Building a superpotential for a shifted logarithmic potential, one function at a time

In the continuum in three dimensions, H = −∇² + V(r) (ħ = 1, mass ½), with V(r) = 50 ln(1 + r). Bound the lowest level E with ℓ = 0 and with ℓ = 1 by factorizing H. Errors are relative to the kinetic energy.

Bounds are rounded outwards (lower ones down, upper ones up). Errors come from the printed numbers, unless stated otherwise.

For ℓ = 0 and any φ(r), let A = d/dr − 1/r + φ. On reduced radial functions H = A†A + L, where L = V + φ′ + 2φ/r − φ², so E ≥ inf L (Barta), as A†A ≥ 0. If the solution of Au = 0 has a finite norm and energy, it gives the upper bound ⟨L⟩. Maximizing inf L is a convex problem. Of 27 candidate terms, each step adds the one that does best and can be rounded and proved in interval arithmetic, with near ties going to the shorter formula. A few of the others, picked by rank, are compared with it, using unrounded and uncertified optima. The tables give each step's bounds, L at a few radii, and the time to round and prove the lower bound. Errors are measured from the middle of the node count's interval.

1. Alone, r/√(0.25 + r²) leaves an error of 19%. Using r/(0.25 + r²) instead would make it 2.2 times as large, and using r e^(−2r) instead would make it 2.2 times as large. With φ = 4.3r/√(0.25 + r²), L = 50 ln(1 + r) + 12.9/√(0.25 + r²) − 18.49r²/(0.25 + r²) − 4.3r²/(0.25 + r²)^(3/2) ≥ 25.8, tightest at r ≈ 0 and 0.62. Here u = r exp(−4.3√(0.25 + r²)).
2. Adding r e^(−100r²) removes 46% of the error. That gain would be 98% as large with e^(−10r), 93% with 1/√r and 77% with r/√(0.01 + r²). With φ = 3.8r/√(0.25 + r²) + 2r e^(−100r²), L = 50 ln(1 + r) + 11.4/√(0.25 + r²) − 14.44r²/(0.25 + r²) − 3.8r²/(0.25 + r²)^(3/2) + 6e^(−100r²) − 400r²e^(−100r²) − 4r²e^(−200r²) − 15.2r²e^(−100r²)/√(0.25 + r²) ≥ 26.48, tightest at r ≈ 0.13 and 0.50. Here u = r exp(0.01e^(−100r²) − 3.8√(0.25 + r²)).
3. Adding r e^(−0.5r) removes 41% of the error. That gain would be 95% as large with r/√(4 + r²), under 1% with 1/√r and under 1% with a constant. With φ = 2.3r/√(0.25 + r²) + 2r e^(−100r²) + 3.2r e^(−0.5r), φ′ = 4.6/(1 + 4r²)^(3/2) + (2 − 400r²)e^(−100r²) + 1.6(2 − r)e^(−0.5r) and L ≥ 26.81, tightest at r ≈ 0.13 and 0.64.
4. Adding r e^(−5r) removes 93% of the error. That gain would be 98% as large with r/√(0.04 + r²). The term r e^(−100r²) drops out. With φ = 0.5r/√(0.25 + r²) + 6.114r e^(−0.5r) + 2.09r e^(−5r), φ′ = 1/(1 + 4r²)^(3/2) + 3.057(2 − r)e^(−0.5r) + 2.09(1 − 5r)e^(−5r) and L ≥ 27.255, tightest at r ≈ 0.26 and 0.68.
5. Adding r/√(4 + r²) removes 72% of the error. That gain would be 98% as large with r e^(−4r²). With φ = 1.1r/√(0.25 + r²) + 3.33r e^(−0.5r) + 2.213r e^(−5r) + 2.72r/√(4 + r²), φ′ = 2.2/(1 + 4r²)^(3/2) + 1.665(2 − r)e^(−0.5r) + 2.213(1 − 5r)e^(−5r) + 10.88/(4 + r²)^(3/2) and L ≥ 27.2793, tightest at r ≈ 0.38 and 0.83.

A validated node count gives 27.288673 < E < 27.288674, with a kinetic energy near 7.86.
step | lower | error | upper | error | L(0.08) | L(0.26) | L(0.46) | L(0.72) | L(1) | time
1 | 25.8 | 19% | 27.341 | 0.67% | 28.65 | 28.89 | 26.53 | 26.05 | 28.33 | 20 ms
2 | 26.48 | 10% | 27.44 | 1.9% | 27.52 | 27.25 | 26.52 | 27.45 | 30.58 | 50 ms
3 | 26.81 | 6.1% | 27.2975 | 0.11% | 27.79 | 27.76 | 27.13 | 26.89 | 28.05 | 80 ms
4 | 27.255 | 0.43% | 27.2899 | 0.016% | 27.379 | 27.256 | 27.269 | 27.258 | 27.498 | 0.1 s
5 | 27.2793 | 0.12% | 27.28879 | 0.0015% | 27.2809 | 27.2853 | 27.2826 | 27.2839 | 27.3126 | 0.2 s

Refitting without one term multiplies the final unrounded error by 6.3 (r/√(0.25 + r²)), 7.8 (r e^(−0.5r)), 96 (r e^(−5r)) and 3.8 (r/√(4 + r²)). At step 5 the dual optimum (uncertified), the lowest-energy distribution that these terms can't rule out, puts probabilities 0.06, 0.65 and 0.29 at r ≈ 0.073, 0.38 and 0.83. Its ⟨r⟩ ≈ 0.492 and ⟨V⟩ ≈ 19.4 compare with the true 0.491 and 19.4.

For ℓ = 1, L = V + φ′ + 4φ/r − φ².

1. Alone, r/√(0.25 + r²) leaves an error of 13%. Using r e^(−r) instead would make it 1.1 times as large, and using r/(1 + r²) instead would make it 1.4 times as large. With φ = 3.8r/√(0.25 + r²), L = 50 ln(1 + r) + 19/√(0.25 + r²) − 14.44r²/(0.25 + r²) − 3.8r²/(0.25 + r²)^(3/2) ≥ 36.1, tightest at r ≈ 0.72. Here u = r² exp(−3.8√(0.25 + r²)).
2. Adding r e^(−r²) removes 46% of the error. That gain would be 78% as large with r e^(−0.5r). With φ = 5.6r/√(0.25 + r²) − 3.2r e^(−r²), L = 50 ln(1 + r) + 28/√(0.25 + r²) − 31.36r²/(0.25 + r²) − 5.6r²/(0.25 + r²)^(3/2) − 16e^(−r²) + 6.4r²e^(−r²) + 35.84r²e^(−r²)/√(0.25 + r²) − 10.24r²e^(−2r²) ≥ 36.71, tightest at r ≈ 0.66. Here u = r² exp(−5.6√(0.25 + r²) − 1.6e^(−r²)).
3. Adding r e^(−0.5r) removes 49% of the error. That gain would be 88% as large with r e^(−4r²). With φ = 3.5r/√(0.25 + r²) − 2.09r e^(−r²) + 2.51r e^(−0.5r), φ′ = 7/(1 + 4r²)^(3/2) + 2.09(2r² − 1)e^(−r²) + 1.255(2 − r)e^(−0.5r) and L ≥ 37.06, tightest at r ≈ 0, 0.70 and 1.4.

A validated node count gives 37.4238 < E < 37.4239, with a kinetic energy near 10.3.
step | lower | error | upper | error | L(0.2) | L(0.47) | L(0.71) | L(1) | L(2) | time
1 | 36.1 | 13% | 37.61 | 1.8% | 41.4 | 37.6 | 36.1 | 37.4 | 48.8 | 20 ms
2 | 36.71 | 6.9% | 37.446 | 0.22% | 42.40 | 37.63 | 36.76 | 37.48 | 37.88 | 50 ms
3 | 37.06 | 3.5% | 37.435 | 0.11% | 40.14 | 37.73 | 37.08 | 37.26 | 38.95 | 0.1 s

At step 2 the dual optimum (uncertified), the lowest-energy distribution that these terms can't rule out, puts probabilities 0.95 and 0.05 at r ≈ 0.655 and 1.66. Its ⟨r⟩ ≈ 0.705 and ⟨V⟩ ≈ 26.4 compare with the true 0.740 and 27.1.

These factorizations alone put the excitation energy between 9.77 and 10.16.